Whole electrons as constraints: sextet ReS as its bond stretches, (11e, 9o)

The bond length is set to r = 2.15, 3.1, 3.7 and 4.3 Å. At each point H is the Coulomb Hamiltonian of 11 electrons in the 9 active orbitals of a ⁶B₁ CASSCF/def2-SVP (core potential on Re) solution, with 10 inner orbitals (6 a₁, 2 b₁, 2 b₂) kept full. The orbitals are instead those of ⁶A₁ at 2.15 and 3.1 Å. This finite model is defined by its integrals in double precision, and its lower bounds say nothing about the continuum.

The active orbitals are rotated to diagonalize their Löwdin population on one side of the bond, A (Re), assigned to A if that exceeds ½, and made natural within each side. At 4.3 Å, A has orbitals 1, 2, 3, 4, 5 and 6 of these (C2v labels):
1 (a₁): Re 6sσ
2 (a₁): Re 5dσ
3 (b₂): Re 5dπ
4 (b₁): Re 5dπ
5 (a₁): Re 5dδ
6 (a₂): Re 5dδ
7 (b₂): S 3pπ
8 (a₁): S 3pσ
9 (b₁): S 3pπ

E(r) is H's lowest sextet eigenvalue, in millihartree (mEh) from −474.964 hartree, and the stretching energy is E(4.3 Å) − E(2.15 Å). Do the density-matrix lower bounds share out fractions of an electron, and what does it buy to forbid that?

Energy bounds are rounded outwards (lower ones down, upper ones up). The gaps and percentages that follow come from the printed numbers.

⟨H⟩ is linear in the one- and two-electron density matrices (the moments), so its minimum under conditions that every state obeys is a lower bound, here certified in interval arithmetic. The minimizing moments are called the optimum. With annihilators a, occupations n = a†a and their total N, ⟨B†B⟩ ≥ 0 for any linear combination B of monomials aa (D), a†a† (Q) or a†a (G). For aaa (T1) or a†aa (T2), the three-electron terms cancel in ⟨B†B + BB†⟩ ≥ 0. T2′ is ⟨B†B + CC†⟩ ≥ 0, where C is of type a†aa and B adds single annihilators to it. The moments are averaged over the sextet (Ψ's below, too), and obey the sum rules ⟨S²⟩ = 35/4 and ⟨X(N − 11)⟩ = 0 for X = 1 or a†a.

A count K, meaning a sum of occupations with integer coefficients, has integer eigenvalues, so ⟨(K − j)(K − j − 1)⟩ ≥ 0 for every whole j. This cut is linear in the moments. It says that if ⟨K⟩ has the fractional part f, then K's variance is at least f(1 − f), where G only asks for 0.

Full CI gives a numerically exact trial state Ψ, and a stretching energy of 80.523 mEh. Each lower bound below is followed by its gap to the trial energy, as a share of that. N_A counts the active electrons on A, and is listed by its mean and variance (rounded and uncertified). A ! marks a variance that no state could have.
r | E ≤ | N_A in Ψ | E ≥ by DQG | its N_A | E ≥ by DQG+T1+T2′ | its N_A
2.15 Å | −0.184 | 6.185, 0.442 | −12.22 (15%) | 6.222, 0.394 | −1.266 (1.3%) | 6.193, 0.433
3.1 Å | 74.91 | 6.151, 0.170 | 54.5 (25%) | 6.291, 0.121 ! | 68.69 (7.7%) | 6.258, 0.126 !
3.7 Å | 97.674 | 6.185, 0.151 | 83.54 (18%) | 6.364, 0.095 ! | 90.96 (8.3%) | 6.328, 0.089 !
4.3 Å | 80.339 | 6.994, 0.007 | 78.21 (2.6%) | 6.911, 0.015 ! | 80.227 (0.14%) | 6.987, 0.009 !
So at 4.3 Å, DQG and DQG+T1+T2′ share the charge between the sides as no state or mixture of states could.

At 4.3 Å, Ψ has the leading weights |211111211⟩ 0.993, |111111221⟩ 0.0063, |221111201⟩ 0.00043 (digits are occupations), and the mean occupations 1.99, 1.00, 1.00, 1.00, 1.00, 1.00, 2.00, 1.01, 1.00. The DQG optimum has 1.92, 1.00, 1.00, 1.00, 1.00, 1.00, 2.00, 1.05, 1.04. A search over coefficients 0 and ±1 now adds, at first one at a time, cuts that are violated by over 0.001 (n with no arrow counts both spins). Each line describes the optimum under the cuts above it, only the first few are shown, and a sum marked ≈ was taken before rounding. From DQG, each line's cut is the best of up to six tried, except an opening one for N_A.

From DQG, where E ≥ 78.21:
K = N_A = n₁ + n₂ + n₃ + n₄ + n₅ + n₆ has the mean 6.911 and the variance 0.015, below 0.911×0.089 = 0.081 (in Ψ, 6.994 and 0.007). Imposing ⟨(K − 6)(K − 7)⟩ ≥ 0 gives E ≥ 79.644, with 67% of the gap closed.
K = n₁ + n₅ + n₆ − n₇ − n₉ has the mean 0.9850 and the variance 0.0110, below 0.9850×0.0150 = 0.0148 (in Ψ, 0.9938 and 0.0064). Imposing ⟨K(K − 1)⟩ ≥ 0 gives E ≥ 79.661, with 68% of the gap closed so far.

From DQG+T1+T2′, where E ≥ 80.227:
K = N_A = n₁ + n₂ + n₃ + n₄ + n₅ + n₆ has the mean 6.9868 and the variance 0.0087, below 0.9868×0.0132 = 0.0130 (in Ψ, 6.9941 and 0.0070). Imposing ⟨(K − 6)(K − 7)⟩ ≥ 0 gives E ≥ 80.257, with 27% of the gap closed.

At 3.1 Å, the orbitals are 1 [σ on Re, a₁], 2 [Re 5dπ, b₁], 3 [Re 5dπ, b₂], 4 [Re 5dδ, a₁], 5 [Re 5dδ, a₂], 6 [σ on Re, a₁], 7 [S 3pπ, b₁], 8 [S 3pπ, b₂] and 9 [S 3pσ, a₁], with the first 6 on A. Ψ has the leading weights |111111221⟩ 0.798, |211111220⟩ 0.128, |011111222⟩ 0.019, |112111211⟩ 0.018, and the mean occupations 1.10, 1.03, 1.03, 1.00, 1.00, 1.00, 1.97, 1.97, 0.91. The DQG optimum has 1.14, 1.06, 1.06, 1.01, 1.01, 1.01, 1.69, 1.69, 1.33.

From DQG, where E ≥ 54.5:
K = N_A = n₁ + n₂ + n₃ + n₄ + n₅ + n₆ has the mean 6.291 and the variance 0.121, below 0.291×0.709 = 0.206 (in Ψ, 6.151 and 0.170). Imposing ⟨(K − 6)(K − 7)⟩ ≥ 0 gives E ≥ 58.16, with 18% of the gap closed.
K = n₁ + n₄ + n₅ + n₉ − n₆ has the mean 3.348 and the variance 0.146, below 0.348×0.652 = 0.227 (in Ψ, 3.008 and 0.022). Imposing ⟨(K − 3)(K − 4)⟩ ≥ 0 gives E ≥ 58.22, with 18% of the gap closed so far.

From DQG+T1+T2′, where E ≥ 68.69:
K = N_A = n₁ + n₂ + n₃ + n₄ + n₅ + n₆ has the mean 6.258 and the variance 0.126, below 0.258×0.742 = 0.191 (in Ψ, 6.151 and 0.170). Imposing ⟨(K − 6)(K − 7)⟩ ≥ 0 gives E ≥ 70.29, with 26% of the gap closed.
K = n₁ + n₇ + n₈ + n₉ − n₄ − n₅ has the mean 3.900 and the variance 0.065, below 0.900×0.100 = 0.090 (in Ψ, 3.950 and 0.050). Imposing ⟨(K − 3)(K − 4)⟩ ≥ 0 gives E ≥ 70.47, with 29% of the gap closed so far.

The lower bounds after up to 44 such cuts each (at most 12 a round), with the share of each gap that the cut for N_A alone closes, and that all of them close (– if the search found none violated by over 0.001 at the start, or there was no gap):
r | DQG and cuts | N_A alone | all cuts | DQG+T1+T2′ and cuts | N_A alone | all cuts
2.15 Å | −12.17 (15%) | – | 0.4% | −1.263 (1.3%) | – | 0.3%
3.1 Å | 58.44 (20%) | 18% (E ≥ 58.16) | 19% | 70.54 (5.4%) | 26% (E ≥ 70.29) | 30%
3.7 Å | 94.51 (3.9%) | 77% (E ≥ 94.41) | 78% | 97.481 (0.24%) | 97% (E ≥ 97.477) | 97%
4.3 Å | 79.664 (0.84%) | 67% (E ≥ 79.644) | 68% | 80.257 (0.10%) | 27% (E ≥ 80.257) | 27%

At 4.3 Å, DQG with cuts (6.4 s, the whole search included) is still looser than DQG+T1+T2′ without (6.6 s). In this orbital space the stretching energy is at least 78.21 − (−0.184) = 78.394 mEh by DQG, and at least 80.257 − (−0.184) = 80.441 by DQG+T1+T2′ and cuts.